Inner projections for two electrons on a sphere

Two electrons on the surface of a sphere in ℝ³ have H = −½(∇₁² + ∇₂²) + V, with V = 1/r along the chord r, for unit radius. For a radius of 1 bohr the energy is E hartree. E is the lowest level of symmetry ³D°, whose states are functions of r times (x₁y₂ − x₂y₁)(z₁ + z₂) + (x₁z₂ − x₂z₁)(y₁ + y₂).

Bounds are rounded outwards (lower ones down, upper ones up). Gaps come from the printed numbers.

Write the state as f(r) times the free state with orbital momenta 1 and 2. On f, H = 4 + K + V, and means ⟨…⟩ have the weight r³(4 − r²)² on [0, 2]. Here Krᵏ = ¼k(k + 8) rᵏ − k(k + 2) rᵏ⁻², so Kr = −3/r + (9/4)r and Kr² = −8 + 5r². Its levels are 0, 5, 12, … ⟨Krᵏ⟩ = 0 and ⟨r⟩ = 128/105 give ⟨r⁻¹⟩ = 32/35, ⟨r²⟩ = 8/5, ⟨r³⟩ = 512/231, ⟨r⁴⟩ = 16/5 and ⟨r⁵⟩ = 2048/429.

Schwarz's inequality gives V ≥ |g⟩⟨g|/⟨g²/V⟩ for any g. Choosing g = (K − ε)f makes this weaker repulsion solvable: it lifts as many of K's levels above ε as the quadratic form G = ⟨fg⟩ + ⟨g²/V⟩ has negative directions. Try f = 1 + (1/3)r, with Kf = −1/r + (3/4)r and 1/V = r:
⟨f²⟩ = ⟨1 + (2/3)r + (1/9)r²⟩ = 1 + 256/315 + 8/45 = 209/105
⟨f Kf⟩ = ⟨−1/r − 1/3 + (3/4)r + (1/4)r²⟩ = −32/35 − 1/3 + 32/35 + 2/5 = 1/15
⟨rf²⟩ = ⟨r + (2/3)r² + (1/9)r³⟩ = 128/105 + 16/15 + 512/2079 = 752/297
⟨rf Kf⟩ = ⟨−1 − (1/3)r + (3/4)r² + (1/4)r³⟩ = −1 − 128/315 + 6/5 + 128/231 = 241/693
⟨r(Kf)²⟩ = ⟨1/r − (3/2)r + (9/16)r³⟩ = 32/35 − 64/35 + 96/77 = 128/385.
So G ≈ 0.39913 − 2.6860ε + 2.5320ε², negative from 0.179 to 0.882. Hence E − 4 ≥ 0.882. This f has the exact cusp, so (K + V)f = 1/3 + (3/4)r, with mean 0.89580 and variance 0.0117. Temple's bound with the free level 5 is 0.892.

At ε = 0.893, one level must be lifted:
f = 1 + 0.3r − 0.028r²
g = −0.9/r − 0.669 + 0.4071r − 0.114996r²
⟨fg⟩ ≈ ⟨−0.9/r − 0.939 + 0.2316r + 0.025866r² − 0.045898r³ + 0.0032199r⁴⟩ ≈ −1.52957
⟨g²/V⟩ ≈ ⟨0.81/r + 1.2042 − 0.28522r − 0.33771r² + 0.3196r³ − 0.09363r⁴ + 0.013224r⁵⟩ ≈ 1.52863.
G ≈ −0.00094 < 0, so E − 4 ≥ 0.893. Bazley's projection on 1, 2, 4, 8 and 16 of K's eigenfunctions gives 0.820, 0.873, 0.8890, 0.89274 and 0.89344.

Building f from the first n of 1, r, r², …, with Rayleigh–Ritz in the same, encloses E − 4. Gaps are relative to V's shift of this level, about 0.894.
n | lower | upper | gap | time
2 | 0.8923 | 0.8938 | 0.17% | 9 ms
3 | 0.893543 | 0.893584 | 0.0046% | 8 ms
4 | 0.8935801 | 0.8935816 | 0.00017% | 8 ms
6 | 0.8935815114 | 0.8935815137 | 2.6×10⁻⁷% | 20 ms
So 4.8935815114 ≤ E ≤ 4.8935815137.